How much frustration a ferromagnet on the deltoidal trihexagonal lattice with the diagonals of its squares survives, J = (−1, −1, J₃, −1)

Spins 1/2 sit on the infinite deltoidal trihexagonal lattice with the diagonals of its squares. Its 2D cell has six sites (A, B1 to B3, C1, C2), and B1(−1,1) is B1 shifted by (−1,1) cells. Each cell's 24 bonds form four symmetry classes:
class 1, J₁ = −1: A–B1, A–B1(−1,1), A–B2, A–B2(−1,0), A–B3, A–B3(0,1) (making a connected net)
class 2, J₂ = −1: B1–C1, B1–C2, B2–C1, B2–C2(0,1), B3–C1(−1,0), B3–C2 (making a connected net)
class 3, J₃ > 0: B1–B2, B1–B2(0,−1), B1–B3, B1–B3(1,0), B2–B3(1,0), B2–B3(0,1) (diagonals, making a connected net)
class 4, J₄ = −1: A–C1, A–C1(−1,0), A–C1(−1,1), A–C2, A–C2(0,1), A–C2(−1,1) (diagonals, making a connected net)
H = Σ J Sᵢ·Sⱼ counts each bond once, with ħ = 1. Bound J₃*, the largest J₃ at which the fully polarized state is a ground state.

Bounds are rounded outwards (lower ones down, upper ones up), and a tiny safety margin can shift even round values. Gaps come from the printed bounds.

Let p₁, p₂, p₃, p₄ average the singlet projector Π = 1/4 − S·S by class. A cell's energy exceeds the polarized state's by 6p₁ + 6p₂ − 6J₃p₃ + 6p₄. Three spins obey aΠ₁₂ + bΠ₂₃ ≥ Π₁₃/(1/a + 1/b) for a, b > 0, like conductances in series. The path B1–C1–B2 spans a class-3 bond. Sharing each ferromagnetic coupling among that path's symmetry copies gives 1/2 to each of its two class-2 bonds. So J₃* ≥ 1/(2 × 2) = 1/4.

To test a magnon, tilt the spins by small angles proportional to u = 0, 1, 0, −1, 0, 0 on A, B1, B2, B3, C1, C2 in every cell. A bond's Π is then proportional to (Δu)², and by class Σ(Δu)² is 4 × 1² = 4, 4 × 1² = 4, 4 × 1² + 2 × 2² = 12 and 0. So J₃* ≤ (4 + 4)/12 = 2/3 < 0.667.

This optimized state lies below the polarized one for J₃ over its entry, by interval arithmetic.
state | J₃* ≤
one magnon, with Bloch phases (120°, −120°) per cell | 0.626
A search for compact bound states of two, three or four magnons found none that beats one magnon.

Spread the coefficients of 6p₁ + 6p₂ − 6J₃p₃ + 6p₄ over a cluster to make an operator W, perhaps with added terms whose weights cancel over equivalent places. If W ≥ 0, then summing its symmetry copies shows that no state lies below the polarized one, so J₃* ≥ J₃. Here is one of 12 clusters tried with tuned weights, the best trade-off of bound and simplicity in its size range:
I, C1 with five of its six neighbours: C1, B1, B2, B3(1,0), A, A(1,−1)
The table has the best J₃ at which a search by Newton's method certified each, to 0.001, with the number of free weights in brackets.
cluster | sites | equal weights | tuned weights | added pair terms | added four-site terms | gap relative to 0.626 | seconds
I | 6 | 0.520 | 0.624 (3) | none free | 0.624 (9) | 0.32% | 0.2

At J₃ = 0.62, number the sites of I from 1 to 6 and share out these weights evenly:
Π, class 1, total 6: 3 over 2–5, 2–6; 3 over 3–5, 4–6
Π, class 2, total 6: 1.5 over 1–2; 4.5 over 1–3, 1–4
Π, class 3, total −3.72: −2.72 over 2–3, 2–4; −1 over 3–4
Π, class 4, total 6: 6 over 1–5, 1–6
Interval Cholesky factorization proves W ≥ 0.0070 outside the polarized multiplet, where it vanishes, so J₃* ≥ 0.62. The table's 0.624 comes from a separate certificate at that J₃, with the weights tuned to seven decimals.

The best lower bound is the table's entry for I with tuned weights, whose certificate isn't printed. So 0.624 ≤ J₃* ≤ 0.626. The two sides are only 0.002 apart.